Two-mode Dicke model of 4 + 10 qubits with a direct dipole coupling

Qubits with Pauli matrices X, Y, Z form groups of N = 4 and 10, and Σₛ sums over group s. They couple to two untruncated modes through q = a + a†, q′ = b + b† and yₛ = ΣₛXᵢ/√Nₛ. In units of a's quantum,
H = a†a + b†b + Σ₁Zᵢ + 2Σ₂Zᵢ + 0.5qy₁ + 0.3qy₂ + 0.4q′y₂ − 0.25y₂².
Enclose the ground energy E over all spin sectors, and ⟨q²⟩.

Bounds and percentage ranges are rounded outwards (lower ends down, upper ends up), and product states' energies are rounded up. Gaps and percentage errors come from the printed numbers.

With |A|² = A†A, a†a = |a − a†|²/4 + q²/4 − 1/2, so the commuting coordinates x = (q, q′, y₁, y₂) have the potential xᵀKx/4, with K = [1, 0, 1, 0.6; 0, 1, 0, 0.8; 1, 0, 0, 0; 0.6, 0.8, 0, −1]. The qubits' splittings are Δ = 2, 4. If each group were an oscillator (Holstein–Primakoff), the squared frequencies would be the eigenvalues of diag(1, 1, 2, 4)(K + diag(0, 0, 2, 4)), so z⁴ − 18z³ + 75z² − 66z + 13.12 = 0 and z ≈ 0.285, 0.822, 4.54, 12.4. The unrounded roots estimate E as (Σ√z − 8)/2 − 24 ≈ −24.45727. A product state with ⟨X⟩ = 0, 0, and each mode in its best Gaussian state, gives E ≤ −24.2500. Ritz's method on 19305 permutation-symmetric states about it gives E ≤ −24.4441, a gain of C ≈ 0.194.

From below, subtract |A|²/4 for one operator A on each mode and each qubit, as if the ground state were a Gaussian in x.
For a: A = (a − a†) + 0.811q − 0.064q′ + 0.371y₁ + 0.144y₂. Its commutator leaves (0.811 − 1)/2 = −0.0945.
For b: A = (b − b†) − 0.064q + 0.928q′ + 0.011y₁ + 0.183y₂. Its commutator leaves (0.928 − 1)/2 = −0.036.
For a qubit of group 1: A = −icY + 1.446(X − y₁/√4) + (0.504q + 0.015q′ + 1.396y₁ − 0.014y₂)/√4. Its own X has the weight 1.446 + (1.396 − 1.446)/4 = 1.4335, so c = 2/1.4335 ≈ 1.3952 makes the commutator supply Z. In the sum over the group, Σ(X − y/√N)² = N − y² and its cross terms cancel, so the group costs 4(c² + 1.446²)/4 ≤ 4.0375.
For a qubit of group 2: A = −icY + 2.035(X − y₂/√10) + (0.285q + 0.363q′ − 0.02y₁ + 1.755y₂)/√10. Its own X has the weight 2.035 + (1.755 − 2.035)/10 = 2.007, so c = 4/2.007 ≈ 1.993024, and the cost is 10(c² + 2.035²)/4 ≤ 20.2835.
Let W's rows be the linear forms in x that end each A. What is left of K is
K + diag(0, 0, 1.446², 2.035²) − WᵀW = [0.002942, 0.000281, 0.001939, 0.001809; 0.000281, 0.002726, −0.000144, 0.002537; 0.001939, −0.000144, 0.003938, −0.000793; 0.001809, 0.002537, −0.000793, 0.006779].
That is positive semidefinite, with the nonzero pivots 0.0029, 0.0027, 0.0026, 0.0025, so E ≥ −0.0945 − 0.036 − 4.0375 − 20.2835 = −24.4515.

With more digits, and with parts of W left out:
restriction | lower bound | gap/C | time
no x in the modes' A (adiabatic) | −25.266 | 4.2 | 20 ms
W diagonal | −26.026 | 8.2 | 20 ms
no q or q′ in the qubits' A | −24.881 | 2.3 | 20 ms
no y in the modes' A | −24.512 | 0.35 | 20 ms
no restriction | −24.4474 | 0.017 | 20 ms
The oscillator estimate is too low by 5.0% to 6.8% of C.

Re-optimized squares give H + 0.05q² ≥ −24.3775 and H − 0.05q² ≥ −24.5387. Subtracting E ≤ −24.4441 and dividing shows 1.332 ≤ ⟨q²⟩ ≤ 1.892 in the ground state, where a's vacuum has 1.

With one thing changed, and C taken afresh in each row:
change | product state's ⟨X⟩ | its energy | oscillator estimate | E | gap/C
mode–qubit couplings × 0.25 | 0, 0 | −24.250000 | −24.277301 | [−24.274882, −24.274856] | 0.0010
× 0.5 | 0, 0 | −24.25000 | −24.30669 | [−24.30375, −24.30362] | 0.0024
× 0.75 | 0, 0 | −24.25000 | −24.36128 | [−24.35684, −24.35621] | 0.0059
× 1.5 | 0.823, 0.489 | −25.092 | unstable | [−25.504, −25.274] | 1.3
× 2 | 0.96, 0.803 | −30.725 | unstable | [−31.072, −30.790] | 4.3
each N × 4 | 0, 0 | −96.2500 | −96.4573 | [−96.4547, −96.4536] | 0.0054
each N × 20 | 0, 0 | −480.25000 | −480.45727 | [−480.45674, −480.45650] | 0.0012